Young-diagram inequalities for an SU(4) strip with one site, two triangles and two squares per cell

For each n ∈ ℤ, the site aₙ has four states (colours), P swaps two sites, and

H = Σₙ [−2 P(aₙ, aₙ₊₁) + P(aₙ, aₙ₊₂) + P(aₙ, aₙ₊₄)].

Bound the ground-state energy per site, e, in exact rationals.

Bounds are rounded outwards (lower ones down, upper ones up), but a fraction's decimal after ≈ is rounded to the nearest. The gap and percentages come from the printed bounds.

Averaged over n, let x = ⟨P(aₙ, aₙ₊₁)⟩, y = ⟨P(aₙ, aₙ₊₂)⟩ and z = ⟨P(aₙ, aₙ₊₄)⟩, so that e = −2x + y + z. A block here is two groups of sites, with one coupling inside each and one between them. The sum P(A) of all swaps in a group equals Σ(column − row) over the boxes of its Young diagram, which has at most four rows and is written by row lengths. The swaps across are P(A; B) = P(A ∪ B) − P(A) − P(B), and α⊗β → γ gives the diagrams of A, B and A ∪ B. A block's lowest level is a linear inequality on the means, and a linear program combines these.

Single bonds give x ≤ 1, y ≥ −1 and z ≥ −1, so e ≥ −2 − 1 − 1 = −4.

Blocks of three sites:
- −2P(a₁, a₃; a₂) + P(a₁, a₃) is least for [11]⊗[1] → [21], at −2(0 + 1) + (−1) = −3, tied with [2]⊗[1] → [3], so −4x + y ≥ −3 (the last optimum had −5).
Then e = (1/2)(−4x + y) + (1/2)y + z ≥ −3/2 − 1/2 − 1 = −3. An optimal point is x = 1/2, y = −1, z = −1. Such blocks of four gain nothing in x, y and z alone.

Blocks of five sites:
- P(a₁, a₃, a₇, a₉; a₅) is least for [211]⊗[1] → [2111], at −5 + 2 = −3, so y + z ≥ −3/2 (was −2).
Then e = (1/2)(−4x + y) + (1/2)(y + z) + (1/2)z ≥ −3/2 − 3/4 − 1/2 = −11/4 = −2.75. An optimal point is x = 5/8, y = −1/2, z = −1. Such blocks of six gain nothing in x, y and z alone.

Bring in the uncoupled p = ⟨P(aₙ, aₙ₊₆)⟩ and q = ⟨P(aₙ, aₙ₊₈)⟩, which must cancel in the end:
- P(a₁, a₃, a₅, a₇, a₉) is least in [2111], at −1 − 2 − 3 + 1 = −5, so 4y + 3z + 2p + q ≥ −5.
- 2P(a₃, a₅, a₉; a₁, a₇) − P(a₁, a₇) is least for [111]⊗[2] → [2111], at 2(−5 + 3 − 1) − 1 = −7, tied with [21]⊗[11] → [2111] and [21]⊗[2] → [221], so 6y + 4z − p + 2q ≥ −7.
- 2P(a₁, a₉; a₅) − P(a₁, a₉) is least for [11]⊗[1] → [111], at 2(−3 + 1) − (−1) = −3, tied with [2]⊗[1] → [21], so 4z − q ≥ −3.
Then e = (1/2)(−4x + y) + (1/32)(4y + 3z + 2p + q) + (1/16)(6y + 4z − p + 2q) + (1/32)z + (5/32)(4z − q) ≥ −3/2 − 5/32 − 7/16 − 1/32 − 15/32 = −83/32 ≈ −2.5938. An optimal point is x = 45/64, y = −3/16, z = −1, p = −1/8, q = −1.

All two-group blocks of up to six among nine consecutive sites, with 8 unknowns, stay at −83/32. The uncoupled p and q were picked with hindsight, by trying subsets of the means in this program's certificate.

From above, take products of antisymmetrized blocks. A swap is −1 inside one, and between blocks its mean is the chance of equal colours. Periods of 1, 2, 3 and 4 sites were searched.
- Single sites, repeated every site: give colour 1 to a₁. Then x = 1, y = 1 and z = 1, so e ≤ 0.
- Pairs, repeated every four sites: antisymmetrize a₁a₃ in colours {1, 2} and a₂a₄ in colours {1, 2}. Then x = 1/2, y = (−2×1 + 2×1/2)/4 = −1/4 and z = 1/2, so e ≤ −3/4 = −0.75.
- Up to four sites, repeated every three sites: antisymmetrize a₁a₃a₅ in colours {1, 2, 3}. Then x = 1/3, y = (−2×1 + 1/3)/3 = −5/9 and z = (−1 + 2×1/3)/3 = −1/9, so e ≤ −4/3 ≈ −1.3333.

Numerically, weighted clusters of 8 sites certify e ≥ −2.709 (9 s), and a matrix-product state of bond dimension 32 certifies e ≤ −1.723 (9 s). The gap between the rational bounds −83/32 and −4/3 is 1.26, about 73% of |e| ≈ 1.723.

The matrix-product state has x = 0.442, y = −0.643, z = −0.197, p = 0.190 and q = 0.424 (uncertified).

With coupling J on the y and z bonds, e = −2x + Jy + Jz. Keep to coupled pairs. Other blocks then matter too:
- −2P(a₁, a₅; a₃) + P(a₁, a₅) is least for [11]⊗[1] → [21], at −2(0 + 1) + (−1) = −3, tied with [2]⊗[1] → [3], so −4y + z ≥ −3.

J | optimal x, y, z | e ≥
0 to 1/10 | 1, 1, 1 | −2 + 2J
1/10 to 1/2 | 7/8, 1/2, −1 | −7/4 − (1/2)J
1/2 to 8 | 5/8, −1/2, −1 | −5/4 − (3/2)J

The trial state that gave 0 now has energy −2 + 2J, so it is a ground state for 0 ≤ J ≤ 1/10.